Closed-form bounds for an acyclic C₁₄H₁₆ non-Kekulé diradical in the Hubbard model

The molecule is C₁₄H₁₆, with the SMILES [CH2]C([CH2])=CC(=C)C(=C)C=CC(=C)C=C. Its 14 carbons, numbered in that order, have one π orbital each, and the 13 bonds are 1–2–3, 4–5–6, 7–8, 9–10–11–12, 13–14, 2–4, 5–7, 7–9 and 11–13. The Hamiltonian is H = −t Σ hᵢⱼ + U Σ nᵢ↑nᵢ↓, where hᵢⱼ = Σσ (c†ᵢσ cⱼσ + h.c.) hops along a bond. Here t = 1 and U = 4, so energies are in units of t.

We bracket E₀, the lowest energy of this finite lattice model with 14 π electrons, from the bond graph and its spectrum. Working figures are rounded, while bounds come from interval arithmetic.

Bounds are rounded outwards (lower ones down, upper ones up), and working figures to the nearest. Gaps and percentages come from the printed bounds, and a percentage after “at least” is rounded down.

The graph is bipartite, with the eight atoms 1, 3, 4, 6, 7, 10, 12 and 13 on one sublattice and six on the other, so by Lieb's theorem the ground state has spin 1. Its adjacency matrix A has two zero eigenvalues, and the others are ±x, where y = x² solves y⁶ − 13y⁵ + 62y⁴ − 133y³ + 127y² − 48y + 5 = 0. So x = 2.1769, 1.9235, 1.6362, 1.0772, 0.7481 and 0.4050. Dropping the repulsion gives E₀ ≥ −2Σx ≥ −15.934.

At half filling the repulsion equals 2Σ(nᵢ − 1)². Shared equally among each atom's bonds, it leaves 13 dimers, whose lowest states are singlets at w/2 − √(w²/4 + 4), with w the mean of 4/degree over the two ends.

degrees | bonds | w | energy ≥
1 and 2 | 1 | 3 | −1.0000
1 and 3 | 5 | 8/3 | −1.0704
2 and 2 | 1 | 2 | −1.2361
2 and 3 | 5 | 5/3 | −1.3334
3 and 3 | 1 | 4/3 | −1.4416

These add up to −15.6967. Give each atom all of its repulsion and half of each hop. Its d neighbours act as one orbital with hopping √d/2, so that star's lowest energy is 1 − √(1 + d). With six of degree 1, four of degree 2 and four of degree 3, E₀ ≥ −6×0.4143 − 4×0.7321 − 4×1.0000 = −9.4142.

Langer and Mattis's bound splits H − 14 by spin, into two copies of Tσ + Σsᵢ(nᵢσ − ½), where Tσ is one spin's hopping and sᵢ = 2nᵢ,−σ − 1 = ±1 is conserved. With s the diagonal matrix of those signs, each is at least −½tr√(A² + 1 − (As + sA)). Changing sign on one sublattice reverses only the last term, so by concavity it can be dropped:
E₀ ≥ 14 − tr√(A² + 1) ≈ 14 − 2(2.3956 + 2.1679 + 1.9176 + 1.4698 + 1.2489 + 1.0789) − 2×1 = −8.5574, and the certified bound is E₀ ≥ −8.558.

For upper bounds, let the two spins fill the negative levels of −A with opposite staggered potentials ±Δ. At Δ = 1.6, with ω = √(x² + Δ²), each eigenvalue ±x contributes −x²/ω to the hopping energy and Δ/ω to the total staggered moment.

x | eigenvalues | ω | x²/ω | Δ/ω
2.1769 | 2 | 2.7016 | 1.7541 | 0.5922
1.9235 | 2 | 2.5020 | 1.4788 | 0.6395
1.6362 | 2 | 2.2885 | 1.1698 | 0.6991
1.0772 | 2 | 1.9288 | 0.6016 | 0.8295
0.7481 | 2 | 1.7663 | 0.3169 | 0.9058
0.4050 | 2 | 1.6505 | 0.0994 | 0.9694
0.0000 | 2 | 1.6000 | 0.0000 | 1.0000

The hopping energy is −10.8412, and the moment per atom is m = 0.80507. Each atom's double occupancy is (1 − mᵢ²)/4, and uneven moments only lower the total, so this spin-density wave's repulsion is at most 14(1 − m²) ≈ 4.9261, and E₀ ≤ −5.915. A self-consistent unrestricted determinant reaches −6.005, with |n↑ − n↓| = 0.89 (1, 3, 12), 0.88 (6, 8), 0.87 (14), 0.79 (4), 0.78 (9, 10), 0.77 (13), 0.68 (5, 7, 11) and 0.67 (2) on the atoms in brackets.

A product of singlets puts the two-electron ground state on 2–4, 5–6, 7–8, 9–10, 11–12 and 13–14 (2 − √8 = −0.8284 each), and leaves one electron on each of atoms 1 and 3. The other seven bonds average to zero, so E₀ ≤ −4.970.

With the unrestricted determinant, −8.558 ≤ E₀ ≤ −6.005, a gap of 43% of that state's binding energy from separate atoms. A matrix-product state of bond dimension 200 reaches −7.306, so at least 50% of that gap is on the upper side. Redoing the closed-form constructions at other U gives:

U | E₀ ≥ | ≤ spin-density wave | ≤ product of singlets | gap to the best of these
0.5 | −14.532 | −14.229 | −10.593 | 2.1%
1 | −13.314 | −12.560 | −9.369 | 6.0%
2 | −11.326 | −9.575 | −7.416 | 18%
8 | −5.526 | −3.170 | −2.832 | 74%
16 | −3.093 | −1.614 | −1.477 | 92%